Certified bond orders and charges of an open chain of 6 sites in the Hubbard model

The six sites have one orbital each, and the five bonds are 1–2–3–4–5–6. The Hamiltonian is H = −t Σ hᵢⱼ + U Σ nᵢ↑nᵢ↓, where hᵢⱼ = Σσ (c†ᵢσ cⱼσ + h.c.) hops along a bond. Here t = 1 and U = 8, so energies are in units of t.

Consider the lowest state of this finite lattice model with four electrons and total spin S = Sᶻ = 0, or the equal mixture if there are several. We bound its expectation values of 10 local operators X, such as h₁₂, n₁, n₁↑n₁↓ and S₁·S₂. A bond's order is ⟨hᵢⱼ⟩/2.

Bounds are rounded outwards (lower ones down, upper ones up, after a tiny safety margin that can shift even round values). Ratios and percentages come from the printed numbers.

The one-electron levels are ±1.802, ±1.247 and ±0.445, so four free electrons close a shell below a gap of 0.802. Site by site, the frontier orbitals are (0.42, 0.52, 0.23, −0.23, −0.52, −0.42) at −1.247 and (0.52, 0.23, −0.42, −0.42, 0.23, 0.52) at −0.445. A numerical eigenvector of spin 0 over 225 determinants shows that the lowest singlet has ⟨H⟩ ≤ −3.8647, against −3.0718 for the best determinant found, a correlation energy of 0.7929. So that singlet's ⟨X⟩ lies between the least and greatest values over all moments that obey its ceiling on ⟨H⟩, make ⟨A†B⟩ a positive semidefinite matrix, and have ⟨A†Z⟩ = 0 for Z = Σnᵢ − 4 and the total Sᶻ and S⁺. They are also invariant under spin rotations and the symmetry (1↔6, 2↔5, 3↔4). A and B run over 1, cᵢσ, nᵢ, nᵢ↑nᵢ↓, cᵢ↑cᵢ↓ and the spins Sᵢ and the families below, together with adjoints, spin-rotated images and i ↔ j.

level | added | moments | ⟨H⟩ ≥ | room under the ceiling | room/correlation energy | seconds for all X
1 | nᵢ↓cᵢ↑ on the 6 sites | 90 | −4.8598 | 0.9951 | 126% | 0.5
2 | Sᶻᵢcⱼ↑ + S⁻ᵢcⱼ↓ on the 5 bonds; Sᶻᵢcₖ↑ + S⁻ᵢcₖ↓ on the 4 pairs i, k two bonds apart; nᵢcⱼ↑ on the 5 bonds | 316 | −3.9639 | 0.0992 | 13% | 2.1
3 | c†c and cc on all 15 pairs (the D, Q and G conditions); Sᵢ×Sⱼ on the 5 bonds; Sᶻᵢ(nⱼ↓ − ½)cⱼ↑ + S⁻ᵢ(nⱼ↑ − ½)cⱼ↓ on the 5 bonds; the spin-½ parts of c†cc, one factor per site, on the 4 connected triples | 888 | −3.8810 | 0.0163 | 2.1% | 22
4 | stationarity conditions, ⟨[H, A†B]⟩ = 0, true of any eigenstate, for A and B of the form cᵢ↑ or nᵢ↓cᵢ↑ | 892 | −3.8796 | 0.0149 | 1.9% | 20

Each end of each interval on ⟨X⟩ has its own verified certificate.

X | free electrons | level 1 | level 2 | level 3 | level 4 | symmetry-averaged trial state
h₁₂ | 1.259 | [0.41, 1.47] | [0.78, 1.12] | [0.907, 1.044] | [0.947, 1.005] | 0.988
h₂₃ | 1.355 | [−0.07, 1.37] | [0.76, 1.09] | [0.870, 1.006] | [0.898, 0.974] | 0.941
h₃₄ | 0.871 | [−0.16, 1.57] | [0.45, 1.06] | [0.578, 0.854] | [0.624, 0.802] | 0.694
h₁₂ − h₃₄ | 0.388 | [−0.65, 1.29] | [−0.18, 0.58] | [0.090, 0.429] | [0.156, 0.374] | 0.294
n₁ | 0.457 | [0.26, 0.99] | [0.54, 0.83] | [0.6280, 0.7446] | [0.6838, 0.6973] | 0.6887
n₂ | 0.892 | [0.29, 0.96] | [0.50, 0.77] | [0.588, 0.698] | [0.625, 0.662] | 0.646
n₁↑n₁↓ | 0.052 | [−0.001, 0.079] | [0.000, 0.024] | [0.0026, 0.0125] | [0.0057, 0.0081] | 0.0068
n₂↑n₂↓ | 0.199 | [−0.001, 0.095] | [0.003, 0.045] | [0.0138, 0.0314] | [0.0196, 0.0239] | 0.0224
S₁·S₂ | −0.149 | [−0.62, 0.62] | [−0.32, −0.05] | [−0.265, −0.166] | [−0.248, −0.185] | −0.224
S₃·S₄ | −0.071 | [−0.69, 0.69] | [−0.34, 0.04] | [−0.207, −0.047] | [−0.192, −0.053] | −0.114

Level 2 proves that the interaction lowers ⟨n₁↑n₁↓⟩. Level 3 proves that ⟨h₁₂⟩ > ⟨h₃₄⟩ and that the interaction lowers ⟨S₁·S₂⟩. Subtracting level 4's intervals of h₁₂ and h₃₄ would give [0.145, 0.381], 1.08 times as wide as bounding the difference itself.

A worse trial state raises the ceiling. At level 3 the interval for h₃₄ then grows like this:

ceiling raised by | room | interval | width/√room
0 | 0.0163 | [0.578, 0.854] | 2.2
0.02 | 0.0363 | [0.506, 0.916] | 2.2
0.05 | 0.0663 | [0.427, 0.980] | 2.1
0.2 | 0.2163 | [0.176, 1.162] | 2.1

From the first row to the third, the width goes as the room to the power 0.50, near the ½ expected if the least energy at fixed ⟨X⟩ is quadratic in ⟨X⟩.